A donor in a prolate valley

The masses along x, y and z are 1, 1 and 2. In effective atomic units H = ½p_x² + ½p_y² + 0.25p_z² − 1/r. Enclose E, the lowest level with L_z = m = 2 and odd parity under z → −z, in the 3D continuum.

Bounds are rounded outwards (lower ones down, upper ones up), and each ε up to which W ≥ 0 is proved is rounded down. Gaps and percentages come from the printed numbers.

Lowering every inverse mass to 0.5 leaves a Coulomb level with n = 4, so E ≥ −1/(2·0.5·4²) ≥ −0.06250. The kinetic energy contains 0.25(p_x² + p_y² + p_z²) and 0.25(p_x² + p_y²). Each can take part of the charge, as a Coulomb problem in 3 and 2 dimensions with n ≥ 4 and 5/2. Shares in the ratio 8 : 3.125 give E ≥ −1/22.25 ≥ −0.04495. From above, the trial function r³ e^(−λr) with nℓ = 4f has ⟨H⟩ = (5/12)λ² − 0.25λ, and λ = 0.3 gives E ≤ −0.0375.

To prove E ≥ ε, show that H − ε has no negative eigenvalue. For a share t of the kinetic energy, write H − ε = [t(p² + λ²)/2 − 1/r] + W. The bracket is diagonal in the Sturmians, which are Coulomb functions with the common exponent λ and ⟨1/r⟩ = 1. Its entries are tλn − 1, with n = radial nodes + ℓ + 1, so only the first few are negative. W is a sum of squares ‖Xψ‖². Projecting each Xψ on a few Sturmians can only lower it, and leaves a finite matrix (Bazley–Fox).

Take t = 0.5, λ = 0.4 and ε = −0.04001, so that W = 0.25(p_x² + p_y²) + 0.00001. Drop the last term, which is positive. Let c₁ to c₉ be ψ's coefficients on (nℓ) = 4f, 5f, 6f, 6h, 7f, 7h, 8f, 8h, 8k. The bracket is nonnegative on all others, and on these it gives
  −0.2c₁² + 0.2c₃² + 0.2c₄² + 0.4c₅² + 0.4c₆² + 0.6c₇² + 0.6c₈² + 0.6c₉².
Projected on n ≤ 7, the term in p_x² + p_y² adds
  0.2660(c₁ + 0.3453c₂ − (3/128)c₃ + (21√5/128)c₄ − 0.04992c₅ + 0.1236c₆ − 0.02365c₇ + 0.04500c₈)²
  + 0.2930(c₂ + (22√2/75)c₃ − 0.01687c₄ − 0.1446c₅ + 0.3578c₆ − 0.06851c₇ + 0.1303c₈)²
  + 0.2933(c₃ − (√5/55)c₄ + (√30/20)c₅ − (√15/220)c₆ − (√330/110)c₇ + 0.3142c₈)²
  + 0.2883(c₄ + (7√3/111)c₆ − 0.07038c₈ + 0.5095c₉)²
  + 0.1833(c₅ − (√2/22)c₆ + (2√11/11)c₇ − (√13/22)c₈)²
  + 0.1238(c₆ + (√26/13)c₈ − 0.1296c₉)²
  + 0.1000(c₇)²
  + 0.1000(c₈)²
  + 0.1000(c₉)².
The sum has the diagonal 0.0660, 0.325, 0.544, 0.525, 0.612, 0.570, 0.776, 0.760, 0.777. Eliminating c₉ down to c₁ gives the pivots 0.777, 0.760, 0.774, 0.564, 0.598, 0.493, 0.514, 0.272, 0.021. With no negative pivots, E ≥ −0.04001.

Now every square is projected on n ≤ N + 1. The upper bound is Rayleigh–Ritz's on n ≤ N, with its own λ, and both are checked in interval arithmetic.
N | functions | λ | t | lower | upper | gap/binding | seconds, given λ
4 | 1 | 0.4 | 0.49 | −0.03932 | −0.0375 | 0.047 | 0.05
5 | 2 | 0.35 | 0.49 | −0.03919 | −0.0375 | 0.044 | 0.05
6 | 4 | 0.4 | 0.48 | −0.038562 | −0.038478 | 0.0022 | 0.05
8 | 9 | 0.4 | 0.48 | −0.0385368 | −0.0385313 | 1.4e-4 | 0.05
10 | 16 | 0.5 | 0.3 | −0.03853397 | −0.03853355 | 1.1e-5 | 0.05
13 | 30 | 0.5 | 0.3 | −0.038533774 | −0.038533748 | 6.7e-7 | 0.05
The binding energy obeys 0.038533748 ≤ −E ≤ 0.038533774, and relative gaps use its lower end. The earlier lower bounds fall short of the best upper one by 62% (heaviest mass), 17% (split charge) and 3.8% (the worked projection).

At N = 10 and ε = −0.03853397, W = 0.35(p_x² + p_y²) + 0.1p_z² + 0.00103397. Without the term in p_x² + p_y², the bound is −0.087; without p_z², the bound is −0.0439.

Keeping only the lowest angular momenta (up to max ℓ + 1 in the projections), at N = 10 and the same λ, with t searched afresh:
max ℓ | its weight in ψ at N = 13 (uncertified) | lower | upper
3 | 0.9617 | −0.0399 | −0.0374
5 | 0.0373 | −0.038568 | −0.038485
7 | 0.0010 | −0.0385349 | −0.0385320

At N = 10 and λ = 0.5, a small t leaves more Sturmians with tλn < 1, and a large t makes W ≥ 0 fail sooner:
t | 1/(tλ) | W ≥ 0 is proved up to ε = | lower
0.03 | 66.7 | −0.00375 | none found
0.07 | 28.6 | −0.00875 | none found
0.2 | 10.0 | −0.02500 | −0.03853424
0.3 | 6.67 | −0.03750 | −0.03853397
0.4 | 5.00 | −0.05000 | −0.0501

The best Ritz function's moments (uncertified), with the first trial's in brackets, are ⟨1/r⟩ ≈ 0.0771 (0.0750), ⟨x² + y²⟩ ≈ 179 (167), ⟨z²⟩ ≈ 58.8 (83.3), ⟨p_x² + p_y²⟩ ≈ 0.0561 (0.0600) and ⟨p_z²⟩ ≈ 0.0420 (0.0300).

Other levels, bounded the same way:
sector | level | lower | upper | level − E ≥ | ≤
m = 0, even in z | 1 | −0.620761 | −0.620710 | −0.582228 | −0.582176
m = 0, odd in z | 1 | −0.185558 | −0.185557 | −0.147025 | −0.147023
m = 1, even in z | 1 | −0.141712 | −0.141700 | −0.103179 | −0.103166

Varying the mass along z:
mass along z | binding at least | at most
0.6 | 0.026035 | 0.026036
1.4 | 0.034779 | 0.034780
2 | 0.038533 | 0.038534
2.8 | 0.042033 | 0.042037